Bounds on the magnetization curve of the spin-1/2 Heisenberg antiferromagnet on a six-coordinated hexagonal net, J = (3/4, 1, 1/4)

Spins 1/2 sit on an infinite six-coordinated hexagonal net. Its 3D cell has six sites (A1 to A6), and A5(1,1,0) is A5 shifted by (1,1,0) cells. Each cell's 18 bonds form three symmetry classes:
class 1, J₁ = 3/4: A1–A5, A1–A6, A2–A3, A2–A4, A3–A4, A5–A6 (making triangles)
class 2, J₂ = 1: A1–A5(1,1,0), A1–A6(0,1,0), A2–A3(1,1,0), A2–A4(1,0,0), A3–A4(0,−1,0), A5–A6(−1,0,0) (making triangles)
class 3, J₃ = 1/4: A1–A2, A1–A2(0,0,−1), A3–A6, A3–A6(0,0,1), A4–A5, A4–A5(0,0,1) (making chains)
H = Σ J Sᵢ·Sⱼ − h Σ Sᶻᵢ counts each bond once, with ħ = 1. Bound the ground-state energy per site e at every h ≥ 0, and the field h* at which all spins become polarized.

Decimal bounds and ranges are rounded outwards (lower ends down, upper ends up). Gaps and the trial energy's size come from the rounded bounds.

Let c₁, c₂, c₃ be the mean of ⟨S·S⟩ over each class, and m that of ⟨Sᶻ⟩. Then e = (3/4)c₁ + c₂ + (1/4)c₃ − hm. A piece with total spin T has Tᶻ ≤ T, so any rising line under its levels, plotted against T, is an operator inequality in Tᶻ. Averaged over the piece's symmetry copies, it holds for these means in any state. S₁, S₂, … are a piece's spins as listed, and a sum of spins shares its letter with its quantum number.

The bond A1–A5 has levels −3/4, 1/4 at T = 0, 1, so c₁ ≥ max[−3/4, 2m − 3/4].
The bond A1–A5(1,1,0) likewise gives c₂ ≥ max[−3/4, 2m − 3/4].
The bond A1–A2 likewise gives c₃ ≥ max[−3/4, 2m − 3/4].
(a) On the triangle {A1, A6(0,1,0), A5(1,1,0)}, T = S₁+S₂+S₃ gives S₁·S₂ + S₁·S₃ + S₂·S₃ = (1/2)T(T+1) − 9/8. Its lowest level for each T is −3/4, 3/4 at T = 1/2, 3/2, and Tᶻ averages to 3m. So
  3c₂ ≥ max[−3/4, (9/2)m − 3/2].
(b) The triangle {A1, A5, A6} has the levels of (a), and Tᶻ averages to 3m. So
  3c₁ ≥ max[−3/4, (9/2)m − 3/2].

Minimizing e under these, with c₁ ≤ 1/4, c₂ ≤ 1/4, c₃ ≤ 1/4 and |m| ≤ 1/2, gives a broken line:
h | optimal c₁, c₂, c₃ | optimal m | e ≥
0 to 1/2 | −1/4, −1/4, −3/4 | 0 | −5/8
1/2 to 25/8 | −1/4, −1/4, −5/12 | 1/6 | −13/24 − (1/6)h
above 25/8 | 1/4, 1/4, 1/4 | 1/2 | 1/2 − (1/2)h
As e is concave in h, and its slope is at least −1/2, only the corners need proof, each by a positive combination of the inequalities:
  h = 0: e = (1/4)c₃ + c₂ + (3/4)c₁ ≥ −3/16 − 1/4 − 3/16 = −5/8
  h = 1/2: e = (1/4)(c₃ − 2m) + c₂ + (3/4)c₁ ≥ −3/16 − 1/4 − 3/16 = −5/8
  h = 25/8: e = (1/4)(c₃ − 2m) + (1/2)(2c₂ − 3m) + (3/8)(2c₁ − 3m) ≥ −3/16 − 1/2 − 3/8 = −17/16

Trial states give upper bounds. In the cone state the spins have azimuth 0° at A1, 180° at A2, 60° at A3, 300° at A4, 120° at A5, 240° at A6 in every cell, and one polar angle θ. So e ≤ −(9/32) sin²θ + (1/2) cos²θ − (1/2)h cos θ, which is least at cos θ = (8/25)h, up to 1.
State 1 has each class-2 triangle at its lowest level with T = Tᶻ = 1/2, shared equally by its sites: c₁ = 1/36, c₂ = −1/4, c₃ = 1/36 and m = 1/6, so e ≤ −2/9 − (1/6)h.
State 2 has all spins up: c₁ = 1/4, c₂ = 1/4, c₃ = 1/4 and m = 1/2, so e ≤ 1/2 − (1/2)h.

The pieces are added one at a time below. Gaps are relative to 0.281, the size of the trial energy at h = 0. The last column is what the inequalities allow once e is at most the trial energy, before that is rounded.
h | e ≥ from bonds | with (a) | with (b) | e ≤ | gap | m over its saturated value
0 | −1.500 | −1.000 | −0.625 | −0.281 (cone) | 122% | ≤ 0.50
0.5 | −1.500 | −1.000 | −0.625 | −0.305 (state 1) | 114% | ≤ 0.58
1 | −1.500 | −1.000 | −0.709 | −0.388 (state 1) | 114% | ≤ 0.64
1.5 | −1.500 | −1.000 | −0.792 | −0.472 (state 1) | 114% | ≤ 0.73
2 | −1.500 | −1.000 | −0.875 | −0.601 (cone) | 98% | ≤ 0.82
2.5 | −1.500 | −1.084 | −0.959 | −0.781 (cone) | 63% | 0.15 to 0.90
3 | −1.500 | −1.167 | −1.042 | −1.001 (cone) | 15% | 0.30 to 0.98

Above h = 25/8 the lower bound equals the polarized state's energy, so h* ≤ 25/8 = 3.125. The cone is lower than that state up to h = 25/8. So h* = 25/8 exactly.